Is there a gap in a qutrit chain with the move 02 ↔ 10 ↔ 20?

Each site of an infinite chain has the states |0⟩, |1⟩, |2⟩, and H = Σhᵢ, where hᵢ acts on 2 consecutive sites as P₁ + P₂, with orthogonal projectors on
P₁: 3|02⟩ − |10⟩ + 2|20⟩
P₂: |11⟩
Bound Δ, the infimum of the positive spectrum over all finite defects and domain walls between zero-energy states.

All bounds are rounded outwards (lower ones down, upper ones up). The percentage width comes from the printed bounds, as does the factor after “at least”, which is rounded down.

The moves conserve the count N(1) + N(2). Up to period 3, the repeating patterns on which no term acts are 0, 2, 12 and 122.

Upper bounds. H maps a finite defect in such patterns only to other shapes and positions of it, and any positive level among these is at least Δ (z is the Bloch phase per step, tried at ±1). A search of hundreds of defects for low levels gave these examples:
- …000 11 222… cannot move. On it H = 1.
- …000 1 000… and …000 2 000… form a closed class, which travels in steps of 1. On it 14H = [[1,−3−2z], [−3−2z⁻¹,13+6z+6z⁻¹]]. At z = −1 there is 1 zero mode, and the next level is 1/7.
- …222 0 222… reaches more than 1000 shapes. Keeping 3, 10, 40, 200, 1000 of them, always adding the narrowest neighbour (widths up to 3, 5, 7, 9, 11), and minimizing ⟨H²⟩/⟨H⟩, which ignores zero modes, gives Δ ≤ 0.0884, 0.0655, 0.0583, 0.0548, 0.0524, the last at z = −1.

On 3 sites, h₁+h₂ splits the strings on which it acts into connected classes:
002 010 020 100 200: [[9,−3,6,0,0], [−3,1,−2,0,0], [6,−2,13,−3,6], [0,0,−3,1,−2], [0,0,6,−2,4]]/14, eigenvalues 0 (×3), 4/7, 10/7
011 (and 2 more with this spectrum): 1
021 101 201: [[9,−3,6], [−3,1,−2], [6,−2,4]]/14, eigenvalues 0 (×2), 1
022 102 110 120 202 210 220: [[9,−3,0,0,6,0,0], [−3,10,−3,6,−2,0,0], [0,−3,15,−2,0,0,0], [0,6,−2,4,0,0,0], [6,−2,0,0,13,−3,6], [0,0,0,0,−3,1,−2], [0,0,0,0,6,−2,4]]/14, characteristic polynomial x³(1372x⁴ − 5488x³ + 7819x² − 4662x + 977), eigenvalues 0 (×3), 0.502, 0.770, 1.23, 1.50
111: 2

A short certificate, checked exactly, is M = {h₁,h₂} + ΣᵢΣ_P aᵢ(P) Pᵢ ≥ 0, where h = ΣP:
projector | a₁, a₂ | 1 − Σa
P₁ | 0.5, 0.476 | 0.024
P₂ | 0.975, 0.001 | 0.024
The anticommutators have total weight 1 at distance 1, as in H², and farther terms commute and have products ≥ 0. So the translates of M add up to at most H² − 0.024H, and Δ ≥ 0.024.

Lower bounds. Let εₘ be the least nonzero level of m consecutive terms with open ends. Terms more than 1 apart commute, so their products are ≥ 0, and ‖h‖ ≤ 1. Squaring the block and adding its translates, as Knabe did, then gives Δ ≥ (mεₘ − 1)/(m − 1). Gosset and Mozgunov's weights j(m + 1 − j) on the terms give (28/27)(ε₆ − 3/28) at m = 6. More flexibly, a semidefinite program makes Σᵢⱼhᵢhⱼ/(m − |i − j|) − γΣhᵢ/m + Y⊗1 − 1⊗Y ≥ 0 on the block, where Y acts on the excited states of m − 1 terms, within each class of strings that they connect. Over all translates Y cancels and only distant products are missing, so H² ≥ γH and Δ ≥ γ.
m | largest matrix | εₘ ≥ | in the class of | Knabe | Gosset–Mozgunov | unknowns in Y | γ | seconds
2 | 7 | 0.5018 | 022 | 0.0036 | 0.0036 | 2 | 0.0250 | 0.03
3 | 17 | 0.3150 | 0222 | none | 1/48 | 18 | 0.0445 | 0.1
4 | 49 | 0.2216 | 02222 | none | 9/350 | 158 | 0.0454 | 0.4
5 | 129 | 0.1692 | 022222 | none | 0.0288 | 1444 | 0.0455 | 3
6 | 351 | 0.1370 | 0222222 | none | 0.0309 | – | not run | 0.5

What mattered at m = 5. Each version of that inequality is limited by a worst block state (uncertified), whose products at distance 0, 1, … add up to about the best γ, in units of its energy. With Y = 0 it has 9, 25, 33, 25, 8% of its energy on successive terms, whereas Y forces equal shares.
version | % of its energy in the leading parts of h | products by distance | γ
Y = 0 | P₁: 99, P₂: 1 | 1.000, −1.042, 0.005, 0.0002, ≈0 | none
no products beyond distance 1 | P₁: 98, P₂: 2 | 1.0000, −0.9637 | 0.0362
full | P₁: 99, P₂: 1 | 1.0000, −0.9593, 0.0045, 0.0003, ≈0 | 0.0455

So 0.0455 ≤ Δ ≤ 0.0524, a width of 13% of the upper bound. The level ε₆ exceeds Δ by a factor of at least 2.6.